Choosing operators to bound an observable: 6 electrons in 5 orbitals of vinyl acetate with its C4–C5 bond stretched to 3.40 Å

Vinyl acetate (C₄H₆O₂, SMILES C=COC(C)=O, with its heavy atoms numbered from the left), with its C4–C5 bond stretched from 1.50 to 3.40 Å. Its heavy atoms lie in the xy plane. Bond lengths in Å: C4–O6 1.20. We keep 6 electrons in 5 atom-centred combinations of RHF/6-31G orbitals, and freeze the other 40. They are 1 = pz(C4), 2 = pz(O6), 3 = p(O6), 4 = sp(C4→C5), 5 = p(C5→C4).

Let a_p and b_p remove an up and a down electron from orbital p, and E_pq = a_p†a_q + b_p†b_q. Then H = Σ h_pq E_pq + ½ Σ (pq|rs) (E_pq E_rs − δ_qr E_ps) is defined by these rounded integrals, with h_pq = h_qp and (pq|rs) = (qp|rs) = (rs|pq). Any others are set to zero. That can drop small repulsion integrals. With that and the rounding, this H is only a model of the active space. Energies are in millihartree.
h11 = −2184, h22 = −2929, h33 = −2906, h44 = −2275, h55 = −1210, h12 = −160, h34 = −131, h35 = 23, h45 = −34
(11|11) = 620, (11|22) = 363, (11|33) = 362, (11|44) = 549, (11|55) = 183, (22|22) = 810, (22|33) = 699, (22|44) = 315, (22|55) = 147, (33|33) = 744, (33|44) = 323, (33|55) = 151, (44|44) = 670, (44|55) = 220, (55|55) = 543
(12|12) = 5, (13|13) = 3, (14|14) = 71, (23|23) = 38, (34|34) = 4, (45|45) = 4
(11|12) = −3, (11|34) = 6, (11|35) = −5, (11|45) = −10, (22|12) = −8, (22|34) = 10, (22|35) = 4, (22|45) = −9, (33|12) = −6, (33|34) = 11, (33|35) = 4, (33|45) = −10, (44|12) = −7, (44|34) = 3, (44|35) = −3, (44|45) = −7, (55|34) = −4, (55|35) = 9, (55|45) = −11
(12|34) = 2, (13|14) = −5, (14|15) = 3, (14|23) = 3, (14|24) = −4

E₀ is the lowest energy of this finite-basis H for 6 electrons with total spin 0. ⟨H⟩ is linear in the moments γ_pq = ⟨E_pq⟩ and Γ(pq|rs) = ⟨E_pq E_rs⟩ − δ_qr γ_ps, the spin-free one- and two-electron reduced density matrices (RDMs). As H is real, we can take the state to be real, with γ_pq = γ_qp and Γ(pq|rs) = Γ(rs|pq) = Γ(qp|sr). Minimizing ⟨H⟩ over all values of the moments that meet a chosen set of necessary conditions is a semidefinite program, and gives a lower bound (the variational 2-RDM method, or bootstrap).

Our operators are the excitations E_pq, the triplet excitations M_pq = √6 b_p†a_q, the singlet pairs S_pq = b_q a_p + b_p a_q, the triplet pairs T_pq = √6 a_q a_p, the hole pairs S† and T†, and c_p = √2 a_p and c†. The square roots only clear fractions. Averaging a state over all directions of its spin leaves γ and Γ unchanged, so we always do so, for trial states too. Then γ and Γ determine the averages of our operators' products. Normal ordering gives
⟨E_pq†E_rs⟩ = δ_pr γ_qs + Γ(qp|rs)
⟨M_pq†M_rs⟩ = 3δ_pr γ_qs − Γ(qp|rs) − 2Γ(qs|rp)
⟨S_pq†S_rs⟩ = Γ(pr|qs) + Γ(ps|qr)
For holes, add 2δ_pq w_rs + 2δ_rs w_pq − δ_ps w_rq − δ_rq w_ps to each Γ(pq|rs), where w = δ − γ.

The N-representability conditions that we impose are:
- Sum rules, two for the number of electrons and one for the total spin: Σ γ_pp = 6, Σ_r Γ(pq|rr) = 5γ_pq and Σ_r Γ(pr|rq) = −γ_pq.
- Box bounds: 0 ≤ γ_pp ≤ 2, 0 ≤ Γ(pp|qq) ≤ 4, and any other γ is within ±1 and Γ within ±2.
- ⟨A†A⟩ ≥ 0 for each single operator A above.
- The square O†O has ⟨O†O⟩ ≥ 0 for every real combination O of the operators in a chosen basis, so that their moment matrix ⟨A†B⟩ is positive semidefinite. It has a block for each type of operator, and the constant 1 counts as type E. Complete blocks give the P (S, T), Q (S†, T†) and G (E, M) conditions.

This H is small enough to diagonalize, so we do that first. To make a trial state, we take the main kets of the exact lowest state, and optimize and round their amplitudes. This trial state, which we don't normalize, gives an upper bound. In its kets, pq creates the singlet pair a_p†b_q† + a_q†b_p†, and pp creates a_p†b_p†.
ψ = 50|12 33 45⟩ + 50|22 33 45⟩ + 37|22 33 44⟩ − 34|22 35 44⟩ + 28|12 33 44⟩ + 18|11 33 45⟩ − 16|12 35 44⟩ + 13|12 33 55⟩ + 13|22 33 55⟩ + 11|22 34 55⟩ + 10|11 33 44⟩ + 7|14 25 33⟩ + 6|11 33 55⟩ + 6|12 34 55⟩ − 4|11 35 44⟩ + 4|22 44 55⟩ − 3|11 22 33⟩ + 3|11 22 35⟩ + 2|11 34 55⟩
Its energy is U ≈ −9283.338, and its correlation energy, counted from the determinant of its most occupied natural orbitals, is 103. The orbitals hold 0.62, 1.38, 1.83, 1.27 and 0.90 electrons. By the gap we mean U minus the lower bound, and by a gain or loss a rise or fall of the lower bound. We also solve with complete blocks beforehand, and use that bound and E₀ to judge our progress and decide when to stop.

We want to bound X = γ44 in the lowest state with this number and spin. It is the number of electrons in orbital 4, and is 1.27 in ψ. That lowest state has ⟨H⟩ ≤ U, so we add that to the conditions, and find the least and the greatest X that they allow. We start from 79 operators, add 1 by a greedy search for the energy's bound, and drop 41 that add little to it. That gives this basis:
Block E: all but E15, E24, E25, E31, E33, E42, E45, E51, E52, E53 and E54
Block M: M11, M21, M34, M44
Block S: S11, S12, S44
Block S†: all but S15†, S25†, S34†, S35† and S45†
Block T†: T13†, T14†, T23†, T24†
Block c†: c3†, c4†, c5†

We first find the interval that complete blocks allow, so that we can stop if ours gets nearly as narrow. At each step we look for single operators or groups of up to three that would rule out the solution at either end, and shortlist them by cheap estimates that use ψ. We try each candidate by solving for both ends again, and keep the one that narrows the interval most per operator. Those that we show or work through are picked afterwards: the winner, the best for each end and for the energy, and a sample that favours the better ones. We give each with the lowest eigenvalue that its block would have at each end's solution, and with what it would gain for the energy's own lower bound. The ends are rounded outwards, and their rises and falls follow from the rounded ends. Choices are made before rounding, and ties or very near ties are broken arbitrarily. Gains, losses and computed bounds follow from the rounded gaps, so a very small gain or loss shows as zero. Moments, matrix entries, weights and other diagnostics are each rounded from unrounded values, so they can disagree in the last digits, or show as zero when small. Numbers are computed in floating point unless they are called proved. Proved bounds are also rounded outwards, and the proof rounds U up. By the minimizer we mean the optimal moments, taken near their analytic centre if they aren't unique.

Step 1. Now 0.543 ≤ X ≤ 1.880, and the gap is 154.8. We try 23 candidates, and show 10.
The solution with the greatest X has Γ(33|45) = 1.85 (1.26 in ψ; coefficient −20 in ⟨H⟩, counting every term with this moment), Γ(45|54) = −0.80 (0.47 in ψ; coefficient 4 in ⟨H⟩), Γ(33|33) = 0.25 (1.65 in ψ), γ33 = 1.12, γ44 = 1.88, γ55 = 0.99 and Γ(45|45) = −0.02. For O = E33 − E45 − 0.7 E54,
⟨O†O⟩ = [γ33 + Γ(33|33)] + [γ55 + Γ(45|54)] + 0.49[γ44 + Γ(45|54)] − 3.4Γ(33|45) + 1.4Γ(45|45) = 1.37 + 0.19 + 0.53 − 6.29 − 0.03 = −4.23, against 1.6 in ψ.
add | eigenvalue at the least X | at the greatest | rise of the least X | fall of the greatest | gain for the energy
E15 | −1.4 | −2.0 | 0.033 | 0.025 | 13.2
E33, E45, E54 | −4.1 | −5.8 | 0.337 | 0.114 | 89.8
E53 | −0.42 | −1.3 | 0.075 | 0.070 | 28.2
M22, M45, M54 | −10 | −9.5 | 0.183 | 0.045 | 52.7
M45 | −6.8 | −7.1 | 0.030 | 0.033 | 15.4
M45, M54, M55 | −10 | −11 | 0.229 | 0.048 | 61.8
S45 | −4.9 | −4.6 | 0.048 | 0.031 | 16.9
S15† | −0.51 | −1.1 | 0.002 | 0.000 | 1.1
S25† | −1.4 | −0.75 | 0.006 | 0.001 | 2.1
S45† | −6.1 | −6.7 | 0.070 | 0.057 | 22.4
We keep E33, E45 and E54.

Step 2. Now 0.880 ≤ X ≤ 1.766, and the gap is 65.0. We try 22 candidates, and show 8.
The solution with the least X has Γ(14|15) = −2 (−0.02 in ψ; coefficient 6 in ⟨H⟩), γ11 = 0.83, γ44 = 0.88, γ55 = 1.11, Γ(11|11) = 0.18, Γ(44|55) = 0.79 and Γ(45|54) = 0.57. For O = S11† + S45†,
⟨O†O⟩ = [4 − 4γ11 + 2Γ(11|11)] + [2 − γ44 − γ55 + Γ(44|55) + Γ(45|54)] + 4Γ(14|15) = 1.04 + 1.37 − 8.00 = −5.59, against 2.9 in ψ.
add | at the least | at the greatest | rise | fall | energy
E31 | −0.024 | −0.026 | 0.005 | 0.002 | 1.3
E51 | −2.4 | −2.5 | 0.079 | 0.073 | 21.1
M14, M15, M41 | −5.0 | −5.2 | 0.063 | 0.038 | 15.9
M15, M41 | −4.4 | −4.9 | 0.030 | 0.035 | 9.5
M15, M41, M51 | −4.4 | −5.8 | 0.033 | 0.065 | 12.6
M22, M45 | −2.9 | −5.0 | 0.031 | 0.054 | 14.8
S45† | −3.2 | −2.9 | 0.081 | 0.053 | 19.0
T25† | −1.8 | −2.2 | 0.035 | 0.043 | 10.8
We keep E51, which moves an electron from pz(C4) to p(C5→C4).

Step 3. Now 0.959 ≤ X ≤ 1.693, and the gap is 43.9. We try 28 candidates, and show 8.
The solution with the least X has Γ(35|54) = −0.30 (−0.63 in ψ; coefficient 0 in ⟨H⟩) and Γ(45|55) = 0.46 (0.23 in ψ; coefficient −22 in ⟨H⟩). For A = E55, B = E54 and C = E53,
⟨A†A⟩ = γ55 + Γ(55|55) = 1.35
⟨A†B⟩ = γ45 + Γ(45|55) = 1.29, ⟨B†B⟩ = γ44 + Γ(45|54) = 1.59
⟨A†C⟩ = γ35 + Γ(35|55) = −0.70, ⟨B†C⟩ = γ34 + Γ(35|54) = −0.01, ⟨C†C⟩ = γ33 + Γ(35|53) = 0.93
So O = A − 0.8B + 0.7C has ⟨O†O⟩ = −0.21, against 1.0 in ψ.
add | at the least | at the greatest | rise | fall | energy
E15, E25, E31 | −0.54 | −0.95 | 0.027 | 0.024 | 5.2
E25 | −0.0074 | −0.31 | 0.000 | 0.001 | 0.0
E31 | −0.12 | −0.49 | 0.011 | 0.003 | 1.1
E53 | −0.30 | −0.76 | 0.042 | 0.068 | 9.4
M22 | −0.056 | −0.10 | 0.003 | 0.008 | 3.0
M45 | −0.81 | −0.50 | 0.004 | 0.004 | 1.8
S45, S55 | −0.68 | −1.9 | 0.034 | 0.077 | 11.8
S45† | −0.79 | −0.60 | 0.051 | 0.029 | 9.5
We keep E53, which moves an electron from p(O6) to p(C5→C4).

Step 4. Now 1.001 ≤ X ≤ 1.625, and the gap is 34.5. We try 29 candidates, and show 7.
The solution with the least X has Γ(45|45) = −0.18 (0.12 in ψ; coefficient 4 in ⟨H⟩) and γ45 = 0.82 (0.66 in ψ; coefficient −68 in ⟨H⟩). For A = S44†, B = S55† and C = S45†,
⟨A†A⟩ = 4 − 4γ44 + 2Γ(44|44) = 0.48
⟨A†B⟩ = 2Γ(45|45) = −0.37, ⟨B†B⟩ = 4 − 4γ55 + 2Γ(55|55) = 0.28
⟨A†C⟩ = −2γ45 + 2Γ(44|45) = −0.92, ⟨B†C⟩ = −2γ45 + 2Γ(45|55) = −0.76, ⟨C†C⟩ = 2 − γ44 − γ55 + Γ(44|55) + Γ(45|54) = 1.49
So O = A + B + 0.8C has ⟨O†O⟩ = −1.7, against 0.03 in ψ.
add | at the least | at the greatest | rise | fall | energy
E31 | −0.019 | −0.21 | 0.002 | 0.001 | 0.4
M15, M51 | 0 | −0.81 | 0.000 | 0.001 | 0.0
M35 | −0.031 | −0.43 | 0.000 | 0.012 | 0.5
M45 | −0.79 | −0.62 | 0.005 | 0.014 | 3.7
M55 | −0.021 | −0.00013 | 0.002 | 0.000 | 0.2
S35 | −0.14 | −0.071 | 0.000 | 0.000 | 0.0
S45† | −0.80 | −0.64 | 0.058 | 0.042 | 10.8
We keep S45†, which puts a singlet pair into sp(C4→C5) and p(C5→C4).

Step 5. Now 1.059 ≤ X ≤ 1.583, and the gap is 23.72. We try 24 candidates, and show 8.
The solution with the least X has γ22 = 1.29 (1.38 in ψ) and Γ(11|11) = 0.14 (0.08 in ψ). For A = M11, B = M12 and C = M44,
⟨A†A⟩ = 3γ11 − 3Γ(11|11) = 1.72
⟨A†B⟩ = 3γ12 − 3Γ(11|12) = 1.95, ⟨B†B⟩ = 3γ22 − 2Γ(11|22) − Γ(12|21) = 2.05
⟨A†C⟩ = −Γ(11|44) − 2Γ(14|41) = 0.52, ⟨B†C⟩ = −Γ(12|44) − 2Γ(14|42) = 0.04, ⟨C†C⟩ = 3γ44 − 3Γ(44|44) = 2.37
So O = A − 0.9B − 0.2C has ⟨O†O⟩ = −0.23, against 0.21 in ψ.
add | at the least | at the greatest | rise | fall | energy
E42 | −0.15 | −0.15 | 0.007 | 0.011 | 2.93
M12 | −0.17 | −0.029 | 0.006 | 0.001 | 1.90
M35, M54 | −0.76 | −0.74 | 0.015 | 0.038 | 4.44
M45 | −0.48 | −0.46 | 0.000 | 0.000 | 0.00
S22, S45, S55 | −1.1 | −1.2 | 0.011 | 0.062 | 6.13
S45, S55 | −0.95 | −1.2 | 0.010 | 0.061 | 6.00
S55 | −0.44 | −1.0 | 0.006 | 0.009 | 1.54
S34† | −0.25 | −0.35 | 0.010 | 0.021 | 3.57
We keep S45 and S55.

Step 6. Now 1.069 ≤ X ≤ 1.522, and the gap is 17.72. We try 23 candidates, and show 11.
The solution with the least X has Γ(14|41) = −0.590 (−0.45 in ψ; coefficient 71 in ⟨H⟩), Γ(15|42) = 0 (−0.29 in ψ; coefficient 0 in ⟨H⟩), γ11 = 0.710, γ12 = 0.86, γ22 = 1.30, Γ(14|42) = −0.52, Γ(14|51) = −0.22, Γ(15|51) = −0.14 and Γ(24|42) = −0.49. For O = E41 − 0.4 E42 + 0.3 E51,
⟨O†O⟩ = [γ11 + Γ(14|41)] + 0.16[γ22 + Γ(24|42)] + 0.09[γ11 + Γ(15|51)] − 0.8[γ12 + Γ(14|42)] + 0.6Γ(14|51) − 0.24Γ(15|42) = 0.120 + 0.130 + 0.051 − 0.272 − 0.132 + 0.000 = −0.103, against 0.025 in ψ.
add | at the least | at the greatest | rise | fall | energy
E42 | −0.15 | −0.14 | 0.005 | 0.003 | 0.70
E42, E52 | −0.39 | −0.31 | 0.009 | 0.003 | 1.26
M35, M45, M54 | −0.84 | −0.83 | 0.018 | 0.019 | 2.30
M35, M54 | −0.67 | −0.66 | 0.014 | 0.019 | 2.22
M45 | −0.41 | −0.53 | 0.001 | 0.000 | 0.00
S14, S24 | −0.075 | −0.034 | 0.010 | 0.005 | 1.32
S35 | −0.037 | −0.086 | 0.007 | 0.026 | 2.44
S15† | −0.037 | −0.27 | 0.000 | 0.000 | 0.05
S25† | −0.26 | −0.36 | 0.002 | 0.001 | 0.09
S34† | −0.26 | −0.26 | 0.016 | 0.023 | 2.65
S35† | −0.13 | −0.095 | 0.009 | 0.006 | 0.65
We keep S34†, which puts a singlet pair into p(O6) and sp(C4→C5).

Step 7. Now 1.085 ≤ X ≤ 1.499, and the gap is 15.07. We try 22 candidates, and show 9.
The solution with the greatest X has Γ(55|55) = 0.053 (0.087 in ψ), Γ(35|55) = −0.154 (−0.12 in ψ; coefficient 18 in ⟨H⟩), Γ(33|55) = 1.28, Γ(34|55) = 0.37, Γ(35|53) = −0.22, Γ(35|54) = −0.71, Γ(44|55) = 1.06, Γ(45|54) = 0.16 and Γ(45|55) = 0.163. For O = S55 + 0.2 S35 − 0.2 S45,
⟨O†O⟩ = 2Γ(55|55) + 0.04[Γ(33|55) + Γ(35|53)] + 0.04[Γ(44|55) + Γ(45|54)] + 0.8Γ(35|55) − 0.8Γ(45|55) − 0.08[Γ(34|55) + Γ(35|54)] = 0.106 + 0.042 + 0.049 − 0.123 − 0.130 + 0.027 = −0.029, against 0.017 in ψ.
add | at the least | at the greatest | rise | fall | energy
M12 | −0.10 | −0.0017 | 0.007 | 0.000 | 0.50
M12, M45 | −0.68 | −0.73 | 0.008 | 0.000 | 0.50
M22 | −0.056 | −0.014 | 0.006 | 0.003 | 0.67
M45 | −0.40 | −0.52 | 0.001 | 0.000 | 0.00
M55 | −0.028 | −0.00046 | 0.005 | 0.000 | 0.02
S14, S24 | −0.047 | −0.016 | 0.005 | 0.002 | 0.39
S15, S25 | −0.018 | 0 | 0.001 | 0.000 | 0.02
S35 | −0.053 | −0.068 | 0.004 | 0.012 | 0.93
T25† | −0.076 | −0.11 | 0.001 | 0.001 | 0.26
We keep S35, which takes a singlet pair from p(O6) and p(C5→C4).

Step 8. Now 1.089 ≤ X ≤ 1.487, and the gap is 14.14. We try 26 candidates, and show 10.
The solution with the least X has γ44 = 1.09 (1.27 in ψ) and Γ(11|22) = 0.61 (0.55 in ψ). For A = M21, B = M34 and C = M22,
⟨A†A⟩ = 3γ11 − 2Γ(11|22) − Γ(12|21) = 0.312
⟨A†B⟩ = −Γ(12|34) − 2Γ(14|32) = −0.096, ⟨B†B⟩ = 3γ44 − 2Γ(33|44) − Γ(34|43) = 0.23
⟨A†C⟩ = 3γ12 − 3Γ(12|22) = 0.701, ⟨B†C⟩ = −Γ(22|34) − 2Γ(23|42) = 0.09, ⟨C†C⟩ = 3γ22 − 3Γ(22|22) = 1.80
So O = A + 0.5B − 0.4C has ⟨O†O⟩ = −0.035, against 0.060 in ψ.
add | at the least | at the greatest | rise | fall | energy
E25, E31 | −0.10 | −0.79 | 0.002 | 0.001 | 0.25
E42 | −0.14 | −0.12 | 0.001 | 0.002 | 0.32
M12 | −0.092 | −0.0017 | 0.007 | 0.000 | 0.40
M22 | −0.055 | −0.014 | 0.006 | 0.003 | 0.57
M45 | −0.46 | −0.53 | 0.000 | 0.000 | 0.00
M55 | −0.025 | −0.0011 | 0.004 | 0.000 | 0.02
S33 | −0.00046 | −0.11 | 0.000 | 0.000 | 0.00
S34 | −0.059 | −0.033 | 0.003 | 0.002 | 0.52
T12, T34, T35 | 0.013 | −0.62 | 0.000 | 0.001 | 0.05
T12†, T35† | −0.12 | −0.92 | 0.000 | 0.001 | 0.05
We keep M22, which flips the spin in pz(O6).

Step 9. Now 1.095 ≤ X ≤ 1.484, and the gap is 13.57. We try 24 candidates, and show 10.
The solution with the least X has Γ(44|44) = 0.30 (0.59 in ψ) and Γ(14|24) = 0.08 (0.02 in ψ; coefficient −8 in ⟨H⟩). For A = S12, B = S11, C = S22 and D = S44,
⟨A†A⟩ = Γ(11|22) + Γ(12|21) = 1.176
⟨A†B⟩ = 2Γ(11|12) = 0.418, ⟨B†B⟩ = 2Γ(11|11) = 0.238
⟨A†C⟩ = 2Γ(12|22) = 1.259, ⟨B†C⟩ = 2Γ(12|12) = 0.499, ⟨C†C⟩ = 2Γ(22|22) = 1.437
⟨A†D⟩ = 2Γ(14|24) = 0.158, ⟨B†D⟩ = 2Γ(14|14) = −0.168, ⟨C†D⟩ = 2Γ(24|24) = −0.086, ⟨D†D⟩ = 2Γ(44|44) = 0.61
So O = A − 0.7B − 0.7C − 0.5D has ⟨O†O⟩ = −0.045, against 0.27 in ψ.
add | at the least | at the greatest | rise | fall | energy
E24 | −0.022 | −0.022 | 0.001 | 0.000 | 0.13
E25 | −0.047 | −0.12 | 0.000 | 0.000 | 0.00
M12, M45 | −0.76 | −0.73 | 0.002 | 0.001 | 0.19
M45 | −0.48 | −0.55 | 0.001 | 0.000 | 0.09
M54 | −0.45 | −0.33 | 0.001 | 0.002 | 0.16
S22 | −0.040 | −0.38 | 0.001 | 0.004 | 0.53
S34 | −0.060 | −0.031 | 0.004 | 0.002 | 0.44
S15† | −0.065 | −0.23 | 0.000 | 0.000 | 0.01
S35† | −0.078 | −0.75 | 0.001 | 0.004 | 0.12
T34†, T45† | 0 | −0.062 | 0.000 | 0.003 | 0.21
We keep S22, which takes a singlet pair from pz(O6).

Step 10. Now 1.096 ≤ X ≤ 1.480, and the gap is 13.04. We try 22 candidates, and show 9.
The solution with the least X has γ22 = 1.32 (1.38 in ψ) and Γ(11|22) = 0.61 (0.55 in ψ). For A = M12, B = M11 and C = M21,
⟨A†A⟩ = 3γ22 − 2Γ(11|22) − Γ(12|21) = 2.1727
⟨A†B⟩ = 3γ12 − 3Γ(11|12) = 1.9340, ⟨B†B⟩ = 3γ11 − 3Γ(11|11) = 1.749
⟨A†C⟩ = −3Γ(12|12) = −0.7513, ⟨B†C⟩ = −3Γ(11|12) = −0.6247, ⟨C†C⟩ = 3γ11 − 2Γ(11|22) − Γ(12|21) = 0.311
So O = A − 0.86B + 0.7C has ⟨O†O⟩ = −0.0075, against 0.23 in ψ.
add | at the least | at the greatest | rise | fall | energy
E24 | −0.018 | −0.0041 | 0.002 | 0.000 | 0.13
E52 | −0.17 | −0.12 | 0.002 | 0.000 | 0.07
M12 | −0.022 | −0.0031 | 0.001 | 0.001 | 0.17
M35 | −0.12 | −0.16 | 0.001 | 0.002 | 0.10
M54 | −0.45 | −0.32 | 0.001 | 0.002 | 0.02
S34 | −0.053 | −0.033 | 0.003 | 0.002 | 0.24
S15† | −0.071 | −0.23 | 0.000 | 0.001 | 0.01
S35† | −0.14 | −0.23 | 0.002 | 0.003 | 0.01
T25† | −0.075 | −0.11 | 0.001 | 0.001 | 0.40
We keep S34, which takes a singlet pair from p(O6) and sp(C4→C5).

Step 11. Now 1.099 ≤ X ≤ 1.478, and the gap is 12.80. We try 20 candidates, and show 8.
The solution with the greatest X has Γ(15|32) = 0.30 (0.18 in ψ; coefficient 0 in ⟨H⟩) and Γ(35|53) = −0.26 (−0.57 in ψ; coefficient 0 in ⟨H⟩). For A = M35, B = M21 and C = M22,
⟨A†A⟩ = 3γ55 − 2Γ(33|55) − Γ(35|53) = 0.08
⟨A†B⟩ = −Γ(12|35) − 2Γ(15|32) = −0.08, ⟨B†B⟩ = 3γ11 − 2Γ(11|22) − Γ(12|21) = 0.20
⟨A†C⟩ = −Γ(22|35) − 2Γ(23|52) = 0.34, ⟨B†C⟩ = 3γ12 − 3Γ(12|22) = 0.48, ⟨C†C⟩ = 3γ22 − 3Γ(22|22) = 1.47
So O = A + 0.9B − 0.5C has ⟨O†O⟩ = −0.31, against 0.071 in ψ.
add | at the least | at the greatest | rise | fall | energy
E24 | −0.017 | −0.0013 | 0.002 | 0.000 | 0.09
E42 | −0.12 | −0.12 | 0.001 | 0.002 | 0.10
M12, M45 | −0.79 | −0.74 | 0.001 | 0.001 | 0.14
M35 | −0.13 | −0.17 | 0.001 | 0.003 | 0.19
M43 | −0.00015 | −0.0010 | 0.000 | 0.001 | 0.00
M45 | −0.49 | −0.55 | 0.000 | 0.000 | 0.00
S25† | −0.34 | −0.39 | 0.000 | 0.001 | 0.13
T25† | −0.073 | −0.10 | 0.001 | 0.001 | 0.44
We keep M35, which moves an electron from p(C5→C4) to p(O6) and flips its spin.

Step 12. Now 1.100 ≤ X ≤ 1.475, and the gap is 12.61. We try 22 candidates, and show 6.
The solution with the greatest X has γ11 = 0.55 (0.62 in ψ). For A = E41, B = E32, C = E15 and D = E13,
⟨A†A⟩ = γ11 + Γ(14|41) = 0.084
⟨A†B⟩ = Γ(14|32) = −0.1269, ⟨B†B⟩ = γ22 + Γ(23|32) = 0.228
⟨A†C⟩ = Γ(14|15) = −0.063, ⟨B†C⟩ = Γ(15|23) = −0.075, ⟨C†C⟩ = γ55 + Γ(15|51) = 0.66
⟨A†D⟩ = Γ(13|14) = −0.034, ⟨B†D⟩ = Γ(13|23) = 0.009, ⟨C†D⟩ = γ35 + Γ(13|51) = −0.44, ⟨D†D⟩ = γ33 + Γ(13|31) = 1.23
So O = A + 0.6B + 0.2C + 0.1D has ⟨O†O⟩ = −0.014, against 0.060 in ψ.
add | at the least | at the greatest | rise | fall | energy
E15 | −0.036 | −0.043 | 0.001 | 0.000 | 0.04
E42, E52 | −0.35 | −0.28 | 0.003 | 0.002 | 0.34
E52 | −0.23 | −0.15 | 0.002 | 0.000 | 0.12
M43 | −0.0044 | −0.0060 | 0.000 | 0.001 | 0.04
S25† | −0.35 | −0.36 | 0.002 | 0.002 | 0.48
T12†, T35† | −0.33 | −0.33 | 0.001 | 0.000 | 0.05
We keep S25†, which puts a singlet pair into pz(O6) and p(C5→C4).

Step 13. Now 1.102 ≤ X ≤ 1.473, and the gap is 12.13. We try 23 candidates, and show 6.
The solution with the greatest X has Γ(33|55) = 1.31 (1.61 in ψ) and Γ(13|25) = 0.12 (0.00 in ψ; coefficient 0 in ⟨H⟩). For A = S35†, B = S12†, C = S11† and D = S45†,
⟨A†A⟩ = 2 − γ33 − γ55 + Γ(33|55) + Γ(35|53) = 0.52
⟨A†B⟩ = Γ(13|25) + Γ(15|23) = 0.17, ⟨B†B⟩ = 2 − γ11 − γ22 + Γ(11|22) + Γ(12|21) = 0.96
⟨A†C⟩ = 2Γ(13|15) = 0.12, ⟨B†C⟩ = −2γ12 + 2Γ(11|12) = −1.32, ⟨C†C⟩ = 4 − 4γ11 + 2Γ(11|11) = 1.94
⟨A†D⟩ = −γ34 + Γ(34|55) + Γ(35|54) = −0.70, ⟨B†D⟩ = Γ(14|25) + Γ(15|24) = 0.12, ⟨C†D⟩ = 2Γ(14|15) = −0.14, ⟨D†D⟩ = 2 − γ44 − γ55 + Γ(44|55) + Γ(45|54) = 0.97
So O = A − 0.9B − 0.6C + 0.6D has ⟨O†O⟩ = −0.40, against 0.12 in ψ.
add | at the least | at the greatest | rise | fall | energy
E25, E31 | −0.25 | −0.10 | 0.000 | 0.000 | 0.04
E42 | −0.021 | −0.023 | 0.002 | 0.003 | 0.52
M12, M45 | −0.42 | −0.41 | 0.001 | 0.003 | 0.69
M43 | −0.0010 | −0.0024 | 0.000 | 0.001 | 0.04
M54 | −0.45 | −0.32 | 0.000 | 0.001 | 0.16
S35† | −0.14 | −0.18 | 0.000 | 0.001 | 0.12
We keep E42, which moves an electron from pz(O6) to sp(C4→C5).

We have added 16 operators. We stop here to keep the program small. A greedy search for the energy's bound, in which we allow larger groups, would have added E45, E53, E54, M12, M22, M33, M35, M43, M45, M53, M54, S34, S55, S25†, S34† and S45† instead.
basis | least X | greatest X | energy's gap
chosen for X | 1.10 | 1.47 | 11.61
chosen for the energy | 1.10 | 1.46 | 10.36
complete | 1.14 | 1.41 | 5.70

For a proof, we bound H + fX from below with our basis, where 1/|f| is about the multiplier of the energy condition at each end. The certificates, rounded to rational numbers and verified in exact arithmetic, prove that in every state with this number and spin:
⟨H⟩ + 140X ≥ −9128.8, so ⟨H⟩ ≤ −9283.3 gives X ≥ 1.10.
⟨H⟩ − 120X ≥ −9459.7, so ⟨H⟩ ≤ −9283.3 gives X ≤ 1.47.
So we have proved 1.10 ≤ X ≤ 1.47 in the lowest state of this H with this number and spin. The exact state from our earlier diagonalization has X ≈ 1.27.